Stretching zero-point energy of methanetellurol

Consider the 5 bonds of methanetellurol (SMILES C[TeH]), leaving out all other motion: 1 is C–Te (2.183 Å, a = 1.39 Å⁻¹); 2 and 3 are C–H (1.097 Å, a = 1.94 Å⁻¹); 4 is C–H (1.098 Å, a = 1.93 Å⁻¹); 5 is Te–H (1.673 Å, a = 1.46 Å⁻¹). With Δrᵢ a bond's extension and aᵢ its Morse parameter, let xᵢ = aᵢΔrᵢ ∈ ℝ, pᵢ = −i∂/∂xᵢ and yᵢ = 1 − exp(−xᵢ). Wilson's kinetic matrix and B3LYP/def2-SVP force constants, rounded and without couplings under 0.4%, give symmetric matrices g and f. In cm⁻¹, H = p·gp + y·fy, with

p·gp = 2.96p₁² + 68.2(p₂² + p₃²) + 67.5p₄² + 35.9p₅² − 2.6(p₁p₂ + p₁p₃) − 2.1p₁p₄ − 3.8p₂p₃ − 3.6(p₂p₄ + p₃p₄),
y·fy = 27500y₁² + 36600(y₂² + y₃²) + 36700y₄² + 30700y₅² + 370y₁y₄ − 280y₄y₅.

Bound its lowest eigenvalue E. All claims are about this model, not about experiment.

Bounds, including any figure marked "at least", are rounded outwards (lower ones down, upper ones up); within lower bounds, ε and d·η/2 are rounded up, and the bonds' energies down. The percentages below come from the printed numbers.

Uncoupled, each bond would be a Morse oscillator with energy √(gᵢᵢfᵢᵢ) − gᵢᵢ/4, in all 284.567 + 2·1562.861 + 1557.053 + 1040.849 = 6008.191. Since |2gᵢⱼpᵢpⱼ| ≤ ε(gᵢᵢpᵢ² + gⱼⱼpⱼ²) for ε = |gᵢⱼ|/√(gᵢᵢgⱼⱼ), and likewise for f, paying for the cross terms leaves the shares (0.741, 0.853, 0.853, 0.871, 1) of the gᵢᵢ and (0.994, 1, 1, 0.989, 0.995) of the fᵢᵢ. So E ≥ 244.3 + 2·1444.63 + 1446.1 + 1038.22 = 5617.88, and with one quantum in bond 1 the next level is at least 6103.21.

Completing a square with any vector field F(x) gives p·gp ≥ div F − F·g⁻¹F. Take F = N(y − η) for a matrix N with diagonal d, so that div F = Σdᵢ(1 − yᵢ), and put η = f⁻¹d/2. What remains is a quadratic form, and

E ≥ tr N − d·η/2 whenever f − Nᵀg⁻¹N ⪰ 0.

For N = diag(200.1, 1498.9, 1498.9, 1500, 1047.2) that matrix has the pivots 13600, 2980, 2150, 135, 8.55, and E ≥ 5745.1 − 55.39. The choice N = √(gf) makes the matrix vanish. Its trace is half the sum of the harmonic frequencies 563.7, 2099.6, 3070.3, 3192.9, 3203.5, which before their rounding is at least 6065.042. It has d = (282.81, 1579.45, 1579.45, 1573.52, 1049.82) and η = (0.00500, 0.0216, 0.0216, 0.0215, 0.0172), whose unrounded values give d·η/2 ≤ 60.711.

From above, take the product of exp(−bᵢ(1 − mᵢ)xᵢ + bᵢyᵢ), with b = (96.39, 23.17, 23.17, 23.32, 29.24) and means ⟨y⟩ = m = (0.00504, 0.0216, 0.0216, 0.0215, 0.0172). Its energy is 2973.96 (kinetic) + 2973.34 (variances) + 60.83 (m·fm). Ritz's method multiplies it by polynomials in y. Each distance below is to the best opposite bound, 6004.34413 or 6004.34463, relative to the anharmonic correction 60.711.

method | bound | distance | time
N diagonal | ≥ 5689.71 | 518% | 20 ms
N on bonds that meet (19 entries) | ≥ 5999.2 | 8.5% | 30 ms
N full (25 entries) | ≥ 6004.331 | 0.022% | 10 ms
degree 0 (1 function) | ≤ 6008.2 | 6.4% | 30 ms
degree 2 (21 functions) | ≤ 6004.418 | 0.12% | 30 ms
degree 4 (126 functions) | ≤ 6004.34512 | 0.0016% | 40 ms
degree 6 (462 functions) | ≤ 6004.34463 | 0.00082% | 60 ms

Temple's inequality, with the variance 0.04897 at degree 6 and the next level's bound 6103.21, gives E ≥ 6004.34413. That beats the full N. So 6004.34413 ≤ E ≤ 6004.34463 for methanetellurol, and the uncoupled value is too high by at least 3.8.

Forcing some entries of N to zero, and maximizing its trace again, shows what the 5 kinds of pair with the largest |NᵢⱼNⱼᵢ| are worth; the loss is the fall in the lower bound. Couplings are relative to the geometric mean of the diagonal, and the correlation of the y's is the Ritz state's.

pairs | bonds | in g | in f | correlation | loss
(1,2) (1,3) | C–Te, C–H | −0.091 | 0 | −0.034 | 89
(2,3) | C–H, C–H | −0.028 | 0 | −0.014 | 43
(2,4) (3,4) | C–H, C–H | −0.027 | 0 | −0.013 | 58
(1,4) | C–Te, C–H | −0.074 | 0.006 | −0.030 | 47
(4,5) | C–H, Te–H | 0 | −0.004 | 0.002 | 4.8

For other masses, recalculate the full N, and the Ritz value at degree 6 with b and m adapted to the new g. A deuteron on bond 2 makes g₂₂ = 36.75 and 5590.852 ≤ E ≤ 5590.869. A deuteron on bond 4 makes g₄₄ = 36.37 and 5592.597 ≤ E ≤ 5592.614. A deuteron on bond 5 makes g₅₅ = 18.09 and 5704.217 ≤ E ≤ 5704.231. In this model deuterium therefore prefers bond 2 (C–H), by at least 1.7 cm⁻¹.

Gaps and ratios use the printed bounds unless stated. Intermediate decimals and uncertified values are each rounded from full precision. The final lower bound is from Temple's inequality.